Pairing of 54 active electrons in shells on a sphere's surface: quasi-spin bounds

Above five frozen levels, the model keeps four levels (l=5, l=6, l=7, l=8) at ε = 0, 6, 13, 21 (in model units), with room for Ω = 11, 13, 15, 17 time-reversed pairs. All 54 electrons are paired (seniority 0). With p_j pairs in level j, and S₊ = Σ S_j₊ creating a pair in any state,
H = 12 p₂ + 26 p₃ + 42 p₄ − G S₊S₋, G = 0.4.
Bound the lowest energy E in this sector.

Bounds are rounded outwards (lower ones down, upper ones up), and the terms that go into them to the safe side. Gaps come from the printed numbers, unless stated otherwise.

The levels are quasi-spins 11/2, 13/2, 15/2, 17/2, with S_j₊S_j₋ = p_j(Ω_j − p_j + 1). The Fermi sea p = (11, 13, 3, 0) gives E ≤ 234 − 0.4·(11·1 + 13·1 + 3·13) = 208.8. The total quasi-spin is ≤ 28, so its Casimir gives S₊S₋ ≤ 27·30 = 810 and E ≥ 234 − 0.4·810 = −90. The state φ that attains 810 fills each level to 27/56, and has energy (27/56)·1260 − 324 ≤ 283.5.

Schur complement. The state φ draws 27 of 56 places without replacement, so its energy variance is (27·29/55)·[42000/56 − (1260/56)²] ≤ 3470.12. Orthogonal to φ the quasi-spin is ≤ 27, so S₊S₋ ≤ 26·29 and H ≥ 234 − 0.4·754 = −67.6. The lower root of (283.5 − E)(−67.6 − E) = 3470.12 gives E ≥ −77.3.

Two-level pieces. Write H as a sum of three pieces, each with one step of the spectrum and a share of G, so that E is at least the sum of their minima. With q pairs above level k, a piece is tridiagonal in q, for two quasi-spins that Perron–Frobenius makes maximal.
k | piece | quasi-spins | q | lowest ≥
1 | 12 q − 0.036 S₊S₋ | 11/2, 45/2 | 16 to 27 | 173.69
2 | 14 q − 0.208 S₊S₋ | 12, 16 | 3 to 27 | −11.08
3 | 16 q − 0.156 S₊S₋ | 39/2, 17/2 | 0 to 17 | −66.92
Summing all three, E ≥ 95.6.

Barta. No off-diagonal element of H is positive, so E is at least the least local energy Hψ/ψ of any ψ > 0. With the amplitude Π x_j^p_j on each placement of the 27 pairs, Hψ/ψ = Σ 2ε_j p_j − G[27 + (Σ p_j/x_j)(Σ (Ω_j − p_j) x_j)]. For x = 1, 0.82, 0.38, 0.26, the five lowest of the 2,104 fillings p and the highest are
(11, 1, 15, 0): 402 − 0.4·(27 + 51.7·14.26) ≥ 96.3
(0, 0, 15, 12): 894 − 0.4·(27 + 85.63·22.96) ≥ 96.7
(0, 0, 14, 13): 910 − 0.4·(27 + 86.85·23.08) ≥ 97.4
(0, 0, 13, 14): 926 − 0.4·(27 + 88.06·23.2) ≥ 98.0
(11, 13, 3, 0): 234 − 0.4·(27 + 34.75·8.98) ≥ 98.3
(0, 13, 0, 14): 744 − 0.4·(27 + 69.7·17.48) ≥ 245.8
So E ≥ 96.3.

Cauchy–Schwarz. Here the hole ordering S₊S₋ = S₋S₊ − 2 does better. With weights w = 0.15, 0.25, 0.33, 0.27 of sum 1, S₋S₊ ≤ Σ S_j₋S_j₊/w_j, so H ≥ Σ f_j(p_j) + 0.8 with convex f_j:
f₁ = −(0.4/0.15)(p + 1)(11 − p), increments −24.0, −18.7, −13.3, −8.0, …, 29.3
f₂ = 12 p − (0.4/0.25)(p + 1)(13 − p), increments −5.6, −2.4, 0.8, 4.0, …, 32.8
f₃ = 26 p − (0.4/0.33)(p + 1)(15 − p), increments 10.2, 12.7, 15.1, 17.5, …, 44.2
f₄ = 42 p − (0.4/0.27)(p + 1)(17 − p), increments 19.8, 22.7, 25.7, 28.7, …, 67.2
The 27 smallest increments end at 23.2 (next: 24.0) and give p = (9, 10, 6, 2), so E ≥ −53.34 + 67.2 + 79.63 + 17.33 + 0.8 ≥ 111.6.

The projected BCS state (S₁₊ + 0.61 S₂₊ + 0.28 S₃₊ + 0.14 S₄₊)²⁷|0⟩/27! has a squared norm of about 0.00185, the t²⁷ coefficient of (1 + t)¹¹ (1 + 0.3721 t)¹³ (1 + 0.0784 t)¹⁵ (1 + 0.0196 t)¹⁷. It has ⟨p⟩ ≈ 9.75, 9.64, 5.50, 2.10 and, from unrounded values, Σ 2ε_j⟨p_j⟩ ≤ 347.041 and ⟨S₊S₋⟩ ≥ 515.71, so E ≤ 347.041 − 0.4·515.71 ≤ 140.76. Barta's least and greatest local energies Hψ/ψ for a converged ψ > 0 (2,104 components, 50 ms) give 140.53 ≤ E ≤ 140.54, with ⟨p⟩ ≈ 9.78, 9.66, 5.56, 2.00. That upper bound is a gain of 68.26 on the sea, of which this projected state misses 0.32%.

The column G = 0.4 gives the gap from each lower bound above to 140.54, as a share of that gain. The other two use their own gains, and retuned, unrounded bounds.
method | G = 0.1 | G = 0.4 | G = 1.6 | time
Casimir | 4760% | 338% | 39% | <1 ms
Schur | 4995% | 319% | 30% | <1 ms
two-level pieces | 438% | 66% | 2.2% | 30 ms
Barta | 528% | 65% | 2.7% | 40 ms
Cauchy–Schwarz | 409% | 42% | 15% | 40 ms